Temple's bound with a proved gap for a ring of 8 sites in the Hubbard model

The eight sites have one orbital each, and the eight bonds are 1–2–…–8 and 1–8. The Hamiltonian is H = −t Σ hᵢⱼ + U Σ nᵢ↑nᵢ↓, where hᵢⱼ = Σσ (c†ᵢσ cⱼσ + h.c.) hops along a bond. Here t = 1 and U = 2, so energies are in units of t.

With six electrons and total spin 0, this finite lattice model has 1,176 multiplets, with energies E₀ ≤ E₁ ≤ …. We bound E₀ from both sides, using only products of the Hamiltonian with vectors.

Bounds are rounded outwards: lower ones (including Temple's ρ) down, and upper ones (the mean energies) up. Differences and percentages come from the printed numbers.

Temple's inequality says that a state with mean energy m and variance σ² gives E₀ ≥ m − σ²/(ρ − m), provided that m < ρ ≤ E₁. It follows from ⟨(H − E₀)(H − ρ)⟩ ≥ 0. A Ritz value for E₁ is an upper bound, so it can't serve as ρ. But the repulsion is positive, so no level Eⱼ falls as U grows, and at U = 0 all are known. The one-electron levels are ±2, ±1.4142 (twice) and 0 (twice). Listing their occupations from the lowest up, the free singlets begin:

level | occupations | energy
E₀ | 222 | −9.6568
E₁–E₄ | 2211, 2121, 21201, … | −8.2426
E₅–E₆ | 1221, 12201 | −7.6568
E₇–E₂₀ | 212001, 221001, 2120001, … | −6.8284

The free E₁ gives ρ = −8.243, but at U = 2 the best trial state has m = −7.8263106, which is above it. So start from E₇ ≥ −6.829 and raise U in steps, with the start and the steps planned from the numerical low spectrum up to the final U. Eⱼ ≥ x means that at most j levels lie below x, so finding i of them in a window under x leaves at most j − i below the window, there and at all larger U. Residuals verify each value to 10⁻⁴ (0.02 s in all, without the planning).

U | known | eigenvalues found below that | conclusion
0.7 | E₇ ≥ −6.829 | −6.8757, −6.8757 | E₅ ≥ −6.876
1.2 | E₅ ≥ −6.876 | −6.9231, −6.9231, −6.9826, −6.9826 | E₁ ≥ −6.983

So ρ = −6.983 is valid at U = 2, whereas such a chain from E₅ is estimated to end near −7.72. The trial states are Lanczos vectors grown from the free ground singlet, which has Σ⟨nᵢ↑nᵢ↓⟩ = 8×0.1406 = 1.1248, and so m ≈ −9.6568 + 2×1.1248. The tridiagonal matrix begins with −7.41, −1.69, 1.74, 1.96, 5.78 on its diagonal and 1.52, 2.19, 3.93, 4.29 beside it. Lehmann's bound is Temple's for the vector of the same Krylov space that makes it highest. Widths are shares of the 0.420 that m gains in all.

Lanczos steps | m ≥ E₀ | σ² | ρ − m | Temple | width | Lehmann | width
0 | −7.406 | 2.31 | 0.423 | −12.9 | 1308% | −12.9 | 1308%
1 | −7.786 | 0.280 | 0.803 | −8.14 | 84% | −8.10 | 75%
2 | −7.8176 | 0.0549 | 0.8346 | −7.884 | 16% | −7.871 | 13%
3 | −7.824 | 0.0155 | 0.841 | −7.843 | 4.5% | −7.838 | 3.3%
4 | −7.8258 | 0.00323 | 0.8428 | −7.8297 | 0.93% | −7.8288 | 0.71%
6 | −7.826295 | 0.000133 | 0.843295 | −7.82646 | 0.039% | −7.82643 | 0.032%
8 | −7.8263106 | 0.0000050 | 0.8433106 | −7.826317 | 0.0015% | −7.826316 | 0.0013%

Taking E₀ ≈ −7.8263106, after one step the upper bound is off by 0.040 and Temple's by 0.31. The inequality allows the admixed states to sit at ρ, 0.843 above E₀, while their typical excitation energy σ²/(m − E₀) is 0.280/0.040 ≈ 7.0. The numerical E₁ ≈ −6.379 in place of ρ would narrow Temple's last bracket by a factor of 1.72. Temple's last bound is −7.826317, and Lehmann's best gives −7.826316 ≤ E₀ ≤ −7.8263106. This singlet is nondegenerate, with the next at least 0.8433106 higher.